Lower bounds from spin-reflection positivity for an acyclic C₁₁H₁₃ radical in the Pariser–Parr–Pople model

The molecule is C₁₁H₁₃, with the SMILES [CH2]C=CC(C=CC=C)=CC=C. Its 11 carbons, numbered in that order, have one π orbital each, and the 10 bonds are 1–2–…–8, 9–10–11 and 4–9. The Hamiltonian is H = −t Σ hᵢⱼ + U Σ nᵢ↑nᵢ↓ + Σ Vᵢⱼ(nᵢ − 1)(nⱼ − 1), where hᵢⱼ = Σσ (c†ᵢσ cⱼσ + h.c.) hops along a bond. Here t = 2.4 eV and U = 11.26 eV. The geometry is idealized as flat, with bonds of 1.4 Å and 120° angles; 1–2–3–4, 2–3–4–5, 9–4–5–6, 3–4–9–10, 4–5–6–7, 5–6–7–8 and 4–9–10–11 are trans. The last sum has each pair of atoms once. At r Å apart, Vᵢⱼ is Ohno's form U/√(1 + (Ur/14.4)²) rounded to 0.01 eV, which at the shortest distances gives 7.59 eV at 1.40 Å, 5.25 eV at 2.425 Å and 4.68 eV at 2.80 Å.

E(M) is the lowest energy of this finite lattice model with 11 π electrons and Sᶻ = M, that is, with total spin at least M. We certify these energies and the spin gap.

Bounds are rounded outwards (lower ones down, upper ones up), unless marked ≈. Differences and percentages come from the printed numbers, and errors marked < are rounded up.

Atoms 1, 3, 5, 7, 9 and 11 form one sublattice, against five in the other, and we start from half the difference, M = 1/2. Exchange particles and holes for the down spins, with a sign on one sublattice. A state becomes a 462×462 matrix W, indexed by the occupations a of six up electrons and b of six down holes. H acts as L(W) = TW + WT + D∘W, where T is the spinless hopping, ∘ multiplies entries, and D(a, b) = ½Σᵢⱼ Vᵢⱼ(aᵢ − bᵢ)(aⱼ − bⱼ) with Vᵢᵢ = 11.26 eV. Moving one electron from atom 1 to 2 costs D = 11.26 − 7.59 = 3.67 eV. The matrix V has no eigenvalue below 1.85 eV, so the cross term −a·Vb is minus a Gram matrix.

Replacing a Hermitian W by |W| can't raise that term and changes no other, so some lowest state has W₀ ⪰ 0 (Lieb). If W ≻ 0 and L(W) ⪰ eW, then E(1/2) tr(W₀W) = tr(W₀L(W)) ≥ e tr(W₀W). This matrix form of Barta's bound needs only 462×462 factorizations for 213,444 amplitudes. The Hückel levels are ±5.002, ±3.772, ±3.394, ±2.400, ±1.036 and 0 eV. W = 1 has L(W) = 2T, so the lowest six give e ≈ 2×(−15.604) = −31.208 eV. The best determinant found gives −20.43138 eV and a converged Lanczos vector −21.89337 eV. Errors below are measured from the latter, as shares of the correlation energy between the two, 1.46199 eV.

The matrix exp(−βT) is a projected spin-density-wave state, and multiplying its entries by exp(−gD), a Jastrow factor, keeps it positive (β and g are in 1/eV). With tr W² = 1 and δ = 10⁻⁷ added to the diagonal, the largest e and the Rayleigh quotient bracket E(1/2) (a dash is below −100):

β | g = 0 | g = 0.02 | g = 0.05 | g = 0.07 | g = 0.1
0.3 | [−27.8, −19.6] | [−24.0, −19.3] | [−23.8, −18.7] | [−24.1, −18.2] | [−24.6, −17.3]
0.5 | [–, −20.7] | [−65, −20.98] | [−25.5, −21.05] | [−22.85, −20.93] | [−23.3, −20.5]
0.7 | [–, −20.5] | [–, −21.01] | [−40, −21.42] | [−25.2, −21.51] | [−23.1, −21.39]
1.5 | [–, −19.8] | [–, −20.5] | [−71, −21.24] | [−51, −21.53] | [−37, −21.69]
3 | [–, −19.5] | [–, −20.3] | [−88, −21.07] | [−66, −21.40] | [−54, −21.61]
10 | [–, −19.5] | [–, −20.2] | [–, −21.03] | [–, −21.36] | [–, −21.58]

The best lower bound here, at β = 0.5 and g = 0.07, errs by 65%, and the best upper bound, at β = 1.5 and g = 0.1, by 14%. The latter state's own lower bound is worse than that of W = 1. Lanczos vectors grown from W = 1 needn't be positive, so δ is tuned for their lower bounds.

steps | least eigenvalue of W | δ | E(1/2) ≥ | error | E(1/2) ≤ | error
4 | −0.04 | 0.1 | −26.00 | 281% | −17.765 | 282%
8 | −0.01 | 0.1 | −23.34 | 99% | −21.424 | 32%
12 | −0.009 | 0.1 | −25.33 | 235% | −21.815 | 5.4%
16 | −0.001 | 0.01 | −23.77 | 128% | −21.8845 | 0.61%
24 | −10⁻⁴ | 0.001 | −22.32 | 29% | −21.89321 | 0.011%
32 | −10⁻⁵ | 10⁻⁴ | −21.962 | 4.7% | −21.89337 | <0.0007%

After 103 Lanczos steps, W's eigenvalues begin 0.894, 0.228, 0.212, 0.164 and 0.135, and five of the 462 are below 10⁻⁷. With δ = 10⁻⁹ it proves −21.89338 ≤ E(1/2) ≤ −21.89337 eV, in 3.4 s. Other sectors go the same way.

M | size of W | free electrons | E(M) ≥ | E(M) ≤ | E(M) − E(M − 1)
1/2 | 462 | −31.208 | −21.8934 | −21.8933 | –
3/2 | 330 | −29.136 | −20.3932 | −20.3931 | [1.5001, 1.5003]
5/2 | 165 | −24.336 | −16.6823 | −16.6822 | [3.7108, 3.7110]
7/2 | 55 | −17.548 | −11.9754 | −11.9753 | [4.7068, 4.7070]
9/2 | 11 | −10.004 | −6.7823 | −6.7822 | [5.1930, 5.1932]
11/2 | 1 | 0.000 | 0.0000 | 0.0000 | [6.7822, 6.7823]

So the ground state is a doublet, and the lowest state of higher spin is 1.5001 to 1.5003 eV above it, against 2.072 eV for free electrons.